Moment hierarchy for the spin-1 Heisenberg model on a six-coordinated cubic net, J = (−1, 1)

Spins 1 sit on an infinite six-coordinated cubic net. Its 3D cell has six sites (A1 to A6), and A6(−1,0,−1) is A6 shifted by (−1,0,−1) cells. Each cell's 18 bonds form two symmetry classes:
class 1, J₁ = −1: A1–A6, A1–A6(−1,0,−1), A2–A5, A2–A5(0,−1,−1), A3–A4, A3–A4(−1,−1,0) (making chains)
class 2, J₂ = 1: A1–A2, A1–A3, A1–A4, A1–A5(0,0,−1), A2–A3, A2–A4(0,−1,0), A2–A6, A3–A5, A3–A6(−1,0,0), A4–A5(0,0,−1), A4–A6(0,1,0), A5–A6(−1,0,0) (making a connected net)
H = Σ J Sᵢ·Sⱼ counts each bond once, with ħ = 1. Bound the ground-state energy per site, e.

Bounds and proved ranges are rounded outwards (lower ends down, upper ends up), and a tiny safety margin can shift even round values. Gaps and percentages come from the printed numbers.

Let c₁, c₂ be the means of ⟨S·S⟩ over each class. Then e = −c₁ + 2c₂. Adding angular momenta shows −c₁ ≥ −1 on a bond and 3c₂ ≥ −3 on a triangle (A1, A2, A3). Multiplying by 1 and 2/3 and summing gives e ≥ −3.0000.

Any state bounds e from above. These repeat a unit along the given cell vectors, perhaps with commuting or disjoint gates on top, so that interval arithmetic can evaluate them on the infinite lattice.
optimized unit | repeated by | e ≤
six unentangled spins | (1,0,0) (0,1,0) (0,0,1) | −2 + 10⁻⁶
six spins with 18 commuting gates exp(−iθSᶻSᶻ), one a bond, in local axes | (1,0,0) (0,1,0) (0,0,1) | −2.1555
two 9-site clusters | (1,1,−1) (1,0,1) (0,1,1) | −2.1065
two 9-site clusters joined by four 3-site gates | (1,1,−1) (1,0,1) (0,1,1) | −2.1723

The matrix ⟨P†Q⟩ over any list of operators is positive semidefinite in every state. A ground state averaged over symmetries keeps its energy, so entries can be equated under translations and 12 point operations, and many vanish or coincide by spin symmetries and time reversal. Optimizing over the remaining entries, or moments, is a semidefinite program, whose dual certificate is verified in interval arithmetic. The list is centred on A1, with 1 included, and reach is the sum of an operator's sites' distances from the centre, in bonds. For example, with A1, A6, A2 as sites 0 to 2, the matrix's real part, summed over components, includes
P \ Q | S₀ | S₁ | S₂ | iS₀×S₁ | iS₀×S₂
S₀ | 2 | c₁ | c₂ | −c₁ | −c₂
S₁ | c₁ | 2 | c₂ | c₁ | 0
S₂ | c₂ | c₂ | 2 | 0 | c₂
iS₀×S₁ | −c₁ | c₁ | 0 | 4 − c₁ − ⟨(S₀·S₁)²⟩ | 2c₂ − Re⟨(S₀·S₁)(S₀·S₂)⟩
iS₀×S₂ | −c₂ | 0 | c₂ | 2c₂ − Re⟨(S₀·S₁)(S₀·S₂)⟩ | 4 − c₂ − ⟨(S₀·S₂)²⟩

rung | operators added (how many) | moments | e ≥ | relative gap to −2.1723 | uncertified c₁, c₂ | seconds
1 | Sᵢ to reach 1 (7) | 7 | −4.0001 | 84% | 2.00, −1.00 | <0.1
2 | Sᵢ to reach 2 (23) | 41 | −4.0001 | 84% | 2.00, −1.00 | <0.1
3 | Sᵢ·Sⱼ on bonds to reach 4 (43) | 224 | −4.0001 | 84% | 2.00, −1.00 | <0.1
4 | Sᵢ×Sⱼ on bonds to reach 3 (31) | 411 | −2.3811 | 9.6% | 0.93, −0.73 | 0.1
5 | rank-2 SᵢSⱼ on bonds to reach 3 (31) | 411 | −2.3811 | 9.6% | 0.93, −0.73 | 0.2
6 | products of spins two steps apart to reach 2 (78) | 1150 | −2.3301 | 7.3% | 0.91, −0.71 | 1
7 | three-spin products to reach 2 (60) | 1293 | −2.2981 | 5.8% | 0.92, −0.69 | 2
8 | Sᵢ to reach 3 (65); Sᵢ×Sⱼ on bonds to reach 4 (43); rank-2 SᵢSⱼ on bonds to reach 4 (43); three-spin products to reach 3 (156) | 4305 | −2.2710 | 4.5% | 0.91, −0.68 | 33
Rank 2 is the symmetric traceless part of the tensor product, and pairs two steps apart get all three products. Three-spin products live on connected triples, as Sᵢ(Sⱼ·Sₖ) and Sᵢ·(Sⱼ×Sₖ). The levels of a bond require −c₁ ≥ −1, but rungs 1, 2 and 3 have −2.00, −2.00 and −2.00. Rung 4 has −0.93.

Starting from rung 7's −2.2981, each group of operators is either dropped or extended by one shell, and the extensions' gains were used to choose rung 8:
operators | e ≥ if dropped | next reach (how many) | moments | e ≥ if extended
Sᵢ | −2.3559 | 3 (65) | 1898 | −2.2854
Sᵢ·Sⱼ on bonds | −2.3121 | 5 (95) | 1967 | −2.2958
Sᵢ×Sⱼ on bonds | −2.4053 | 4 (43) | 1611 | −2.2964
rank-2 SᵢSⱼ on bonds | −2.2981 | 4 (43) | 1611 | −2.2981
products of spins two steps apart | −2.3260 | 3 (150) | 2183 | −2.2914
three-spin products | −2.3301 | 3 (156) | 2781 | −2.2824
Dropping Sᵢ×Sⱼ on bonds costs most, 0.1072 or 85% of that rung's gap. Of the extensions that were run, that of three-spin products gains most, 0.0157 or 12% of that rung's gap.

Rung 8 raises the −3.0000 worked out above to −2.2710, with a separate certificate that isn't printed. So −2.2710 ≤ e ≤ −2.1723, which is 0.1723 to 0.2710 below the unentangled state's −2. Minimizing and maximizing a mean under rung 7 and e ≤ −2.1723 bounds it too.
symmetry-averaged mean | rung 8, uncertified | best trial state | proved range
c₁ | 0.913 | 0.919 | ≥ 0.677
c₂ | −0.679 | −0.627 | −0.748 to −0.586
S·S on A1–A5 (2 steps) | −0.435 | not run | −0.663 to −0.061
S·S on A1–A6(−1,0,0) (2 steps) | 0.889 | not run | ≥ 0.134
S·S on A1–A6(0,0,−1) (3 steps) | 0.868 | not run | ≥ −0.703
S·S on A1–A2(−1,0,0) (3 steps) | −0.417 | not run | −0.768 to 0.763
S·S on A1–A4(−1,0,0) (4 steps) | −0.424 | not run | not run

At other values of the spin S, rung 7 and a state with commuting gates, its repeating unit and angles chosen afresh for each row, give these bounds, beside the rung's uncertified means, all divided by S²:
S | e/S² ≥ | e/S² ≤ | relative gap | c₁ | c₂ | S·S on A1–A5
1/2 | −2.6214 | −2.3189 | 13% | 0.86 | −0.88 | −0.46
3/2 | −2.1882 | −2.1028 | 4.1% | 0.95 | −0.62 | −0.47
2 | −2.1370 | −2.0768 | 2.9% | 0.96 | −0.59 | −0.48
5/2 | −2.1076 | −2.0612 | 2.3% | 0.97 | −0.57 | −0.48
3 | −2.0885 | −2.0509 | 1.8% | 0.98 | −0.56 | −0.49